Bounds on the spin states of a ligand-centred triangle of three spin-1 ions, with an extra electron

The cluster has eight orbitals and 11 electrons, with model parameters in eV:
- ions A, B and C: orbitals d₁ and d₂ at ε = 0; U = 3, J = 0.5
- ligand L: orbitals x and y at ε = 0; no interaction
Each atom has Σ εᵢnᵢ + U Σ nᵢ↑nᵢ↓, plus Kanamori's (U − 5J/2)nᵢnⱼ − 2J Sᵢ·Sⱼ + J(c†ᵢ↑c†ᵢ↓cⱼ↓cⱼ↑ + h.c.) for each pair of its orbitals. The hopping −t Σσ (c†ᵢσ cⱼσ + h.c.) has t = 1.2 for A(d₁)–L(x); t = −0.6 for B(d₁)–L(x) and C(d₁)–L(x); t = 1.04 for B(d₁)–L(y); t = −1.04 for C(d₁)–L(y).

E(S) is this finite model's lowest energy with total spin S, measured from 9.5 eV, the rounded minimum without hopping. Which spin is lowest, and how much of the Hilbert space does a proof need?

Bounds are rounded outwards (lower ones down, upper ones up, after a tiny safety margin that can shift even round values). Unless stated otherwise, differences and percentages come from the printed numbers.

Write n(s) for an atom with n electrons and spin s. The atomic multiplets used below are
- A, B and C: 1(1/2) at 0; 2(1) at 1.5; 2(0) at 2.5 and 3.5; 3(1/2) at 6.5; 4(0) at 13
- L: 0 for any filling

Sort the states of spin S into classes by the multiplet on each atom, merging classes that differ by a symmetry of the bond pattern. If a state's parts have lengths xₖ, then ⟨H⟩ ≥ Σ fₖxₖ² − 2Σ τₖₗxₖxₗ, where fₖ is class k's atomic energy and τₖₗ, for l < k, is the norm of the hopping between two classes. So this comparison matrix's lowest eigenvalue bounds E(S) from below. H also conserves the parity of the electron count in each of {A(d₁), B(d₁), C(d₁), L(x), L(y)}, A(d₂), B(d₂) and C(d₂), so each parity sector can have its own matrix, and E(S) is at least the least of their bounds. Numerically a lowest state lies in (odd, even, odd, odd) for S = 1/2, (odd, odd, odd, even) for S = 3/2 and (even, odd, odd, odd) for S = 5/2. There the matrix has 22 classes for S = 1/2, 17 classes for S = 3/2 and three classes for S = 5/2, of which the table lists the main ones.

class | A B C L | f | τ to earlier rows, S = 1/2 | τ to earlier rows, S = 3/2 | τ to earlier rows, S = 5/2 | x² at the bound, S = 1/2 | true weight
1 | 3(1/2) 2(1) 2(1) 4(0) | 0 | – | – | – | 0.449 | 0.835
2 | 3(1/2) 2(1) 2(0) 4(0) | 1 | – | – | no such state | 0.160 | 0.016
3 | 3(1/2) 2(0) 2(0) 4(0) | 2 | – | no such state | no such state | 0.014 | 0.0001
4 | 3(1/2) 2(1) 2(0) 4(0) | 2 | – | – | no such state | 0.035 | 0.006
5 | 3(1/2) 2(0) 2(0) 4(0) | 3 | – | no such state | no such state | 0.006 | 0.00003
6 | 3(1/2) 3(1/2) 1(1/2) 4(0) | 3.5 | – | – | no such state | 0.037 | 0.003
7 | 3(1/2) 3(1/2) 2(1) 3(1/2) | 5 | 1.70 to 1, 1.34 to 2, 1.20 to 4, 1.47 to 6 | 1.70 to 1, 1.34 to 2, 1.20 to 4, 1.47 to 6 | 2.08 to 1 | 0.185 | 0.102
8 | 3(1/2) 3(1/2) 2(0) 3(1/2) | 6 | 1.34 to 2, 1.90 to 3, 1.20 to 5, 0.849 to 6 | 1.47 to 2, 0.849 to 6 | no such state | 0.035 | 0.001
9 | 4(0) 2(1) 2(1) 3(1/2) | 6.5 | 1.20 to 1 | 1.20 to 1 | no such state | 0.021 | 0.028
10 | 3(1/2) 3(1/2) 2(0) 3(1/2) | 7 | 1.34 to 4, 1.34 to 5, 0.849 to 6 | 1.47 to 4, 0.849 to 6 | no such state | 0.007 | 0.0004
11 | 4(0) 2(1) 2(0) 3(1/2) | 7.5 | 1.20 to 2 | 1.20 to 2 | no such state | 0.008 | 0.00005
12 | 3(1/2) 3(1/2) 3(1/2) 2(0) | 10 | 1.80 to 7, 1.04 to 8, 0.849 to 10 | 1.80 to 7, 1.04 to 8, 0.849 to 10 | no such state | 0.009 | 0.002
13 | 3(1/2) 3(1/2) 3(1/2) 2(1) | 10 | 1.47 to 7, 1.70 to 8, 1.04 to 10 | 1.70 to 7, 1.34 to 8, 1.04 to 10 | 2.08 to 7 | 0.009 | 0.002
14 | 4(0) 3(1/2) 2(1) 2(0) | 11.5 | 1.70 to 7, 1.62 to 9, 0.849 to 11 | 1.70 to 7, 1.79 to 9, 0.849 to 11 | no such state | 0.008 | 0.002
the rest | … | … | … | … | … | 0.017 | 0.002

With their entries unrounded, the whole matrices' lowest eigenvalues are at least −1.3515, −1.3146 and −0.8006. Next, keep all states below a cut in f. Alone they give an upper bound. Keeping their coupling to the rest, whose own block is replaced by floors from its comparison matrix, gives a lower bound. For S = 1/2 the cuts keep 12, 72, 234, 510 and 900 of 1008 states. The last row is a verified diagonalization, and the others took 6.3 s in all.

method | E(1/2) | E(3/2) | E(5/2)
classes by charge alone | ≥ −1.7157 | ≥ −1.4375 | ≥ −1.0125
classes by multiplet | ≥ −1.6755 | ≥ −1.6487 | ≥ −1.0125
classes by multiplet and parity | ≥ −1.3517 | ≥ −1.3146 | ≥ −0.8006
cut at 1 eV | [−1.352, 0.001] | [−1.315, 0.001] | [−0.801, 0.001]
cut at 3 eV | [−1.352, 0.001] | [−1.315, 0.001] | [−0.801, 0.001]
cut at 6 eV | [−0.987, −0.651] | [−0.868, −0.703] | [−0.8006, −0.7516]
cut at 10 eV | [−0.850, −0.736] | [−0.8277, −0.7368] | [−0.8006, −0.7516]
cut at 16 eV | [−0.8063, −0.8042] | [−0.8051, −0.8030] | [−0.8006, −0.8005]
all states | [−0.80623, −0.80622] | [−0.80501, −0.80500] | [−0.80056, −0.80055]

For S = 1/2 the multiplet bound in the sector shown misses the last row's upper end by 0.54528 eV, or 68% of |E(1/2)|, which measures the gain from hopping. Making the true state's couplings between classes all negative accounts for <0.1% of the unrounded slack; that part is interference around loops of classes. Finer classes needn't help: for S = 3/2, splitting the charge classes by multiplet lowers the bound. The ground state is a doublet, and the quartet is 1.21 to 1.23 meV higher. Given its upper bound, the rows down to the cut at 16 eV already exclude the other spins shown.

With every hopping scaled, the bound by multiplet and parity and a numerical eigenvector give these brackets.

factor | E(1/2) | E(3/2) | E(5/2) | width/|E(1/2)|
0.25 | [−0.0517, −0.0499] | [−0.0517, −0.0498] | [−0.05376, −0.05375] | 3.6%
0.5 | [−0.231, −0.200] | [−0.232, −0.199] | [−0.21168, −0.21167] | 16%
1.5 | [−3.594, −1.825] | [−3.375, −1.843] | [−1.66742, −1.66741] | 97%
2 | [−6.775, −3.617] | [−5.878, −3.272] | [−2.71918, −2.71917] | 87%